Gap at charge neutrality of a Dirac cone in a rectangular superlattice with plane group pg

In the infinite plane, H = σ·p + U + mσz with p = −i∇ and

U = 0.2 C₃
m = 0.1 + 0.4 C₁ − 0.4 C₂
C₁ = cos x
C₂ = sin x sin y
C₃ = sin 2x cos y

The coordinates are the phases of the reciprocal basis vectors b₁ and b₂, the second anticlockwise of the first, and energies are in units of ħ|b₁| times the cone's velocity. Reciprocal vectors G = (h, j) have integer entries, and |G|² = h² + 1.5j². Number the bands in order as …, −1, 1, …, continuing from the bare cones. Bound Δ = min E₁(k) − max E₋₁(k). Γ is the point k = 0.

Bounds, including those on ‖W‖ and |k| below, are rounded outwards (lower ones down, upper ones up). Percentages and bounds on Δ come from the printed numbers.

Subdivision bounds the two entries of W = U + mσz: −0.54 ≤ 0.1 + 0.4 C₁ − 0.4 C₂ + 0.2 C₃ ≤ 0.74 and −0.74 ≤ −0.1 − 0.4 C₁ + 0.4 C₂ + 0.2 C₃ ≤ 0.54. So ‖W‖ ≤ 0.74.

H has no lowest level, so a truncated matrix A gives no bound by itself. In the window |E| < 0.77, and for |k| ≤ 0.791, an omitted wave keeps a margin d = |G| − 0.791 − 0.74 − 0.77. If every d is positive, the omitted block of H − E has an inverse between ±1/d, even while W is being switched on. So by the Schur complement, with N states kept, bands −1 and 1 lie between levels N/2 and N/2 + 1 of A − R and the same levels of A + R, where R = Σ W|p⟩⟨p|W/d over the omitted states. A bound counts only if it falls inside the window. Where a coarse search puts the edges:

states | least d | E₋₁ at (0, 0), in A | certified | E₁ at (0, 0), in A | certified
18 | (√4 − 0.791) − 1.51 ≈ −0.30 | −0.0826 | no bound | 0.0826 | no bound
42 | (√9 − 0.791) − 1.51 ≈ 0.70 | −0.0831 | [−0.0837, −0.0825] | 0.0831 | [0.0825, 0.0837]
102 | (√22 − 0.791) − 1.51 ≈ 2.39 | −0.08310 | [−0.08311, −0.08309] | 0.08310 | [0.08309, 0.08311]

In A, E₋₁ is too high with 18 states, and E₁ is too low with 18 states. The lattice's symmetries, with the spin turned to match and time reversed for each reflection, leave 1/2 of the zone, a quadrilateral with corners X = (1/2, 0), X′ = (−1/2, 0), S = (1/2, 1/2) and S′ = (−1/2, 1/2).

k | bare cones | E₋₁ | E₁
(0, 0) | 0, 0 | [−0.084, −0.083] | [0.083, 0.084]
X | −0.50, 0.50 | [−0.327, −0.326] | [0.326, 0.327]
(0, 1/2) | −0.61, 0.61 | [−0.601, −0.600] | [0.600, 0.601]
S | −0.79, 0.79 | [−0.664, −0.663] | [0.663, 0.664]

A is affine in k. On a triangle, the top Ritz value of A + R in the centre's states up to band −1 is convex, and so greatest at a corner. Six triangles give E₋₁ ≤ −0.033:

corners | top Ritz value there
(0, 0), X′, (0, 1/4) | −0.033, −0.263, −0.189
(0, 1/4), X′, S′ | −0.223, −0.220, −0.610
(1/4, 0), (0, 0), (1/4, 1/8) | −0.205, −0.037, −0.249
(1/4, 1/8), (0, 0), (0, 1/4) | −0.231, −0.036, −0.278
X, (1/4, 0), (1/4, 1/8) | −0.319, −0.214, −0.240
X, S, S′ | −0.113, −0.592, −0.370

For E₁, add to A − R a large multiple of the projector on the centre's states up to band −1. By its rank, the least eigenvalue is still at most the level that bounds E₁. That is concave, and so least at a corner. Six triangles give E₁ ≥ 0.033:

corners | least eigenvalue there
(0, 0), X′, (0, 1/4) | 0.033, 0.263, 0.189
(0, 1/4), X′, S′ | 0.222, 0.220, 0.609
(1/4, 0), (0, 0), (1/4, 1/8) | 0.205, 0.037, 0.249
(1/4, 1/8), (0, 0), (0, 1/4) | 0.230, 0.036, 0.278
X, (1/4, 0), (1/4, 1/8) | 0.319, 0.214, 0.240
X, S, S′ | 0.112, 0.591, 0.366

Conversely, E₋₁ ≥ −0.0831017 at Γ and E₁ ≤ 0.0831017 there too, so Δ ≤ 0.1662034. The slack is the distance to that, as a share of its size. Now bisect the worst cell repeatedly, each half keeping its parent's bound if that is better.

triangles | max E₋₁ ≤ | min E₁ ≥ | Δ ≥ | slack | time
6 + 6 | −0.033 | 0.033 | 0.066 | 60% | 0.2 s
24 + 24 | −0.074 | 0.074 | 0.148 | 11% | 0.96 s
100 + 100 | −0.0830977 | 0.0830977 | 0.1661954 | 0.0048% | 3.6 s

So 0.1661954 ≤ Δ ≤ 0.1662034. Discarding the cells whose bounds rule them out puts the maximum within 0.0023 of Γ and the minimum within 0.0023 of Γ, up to symmetry.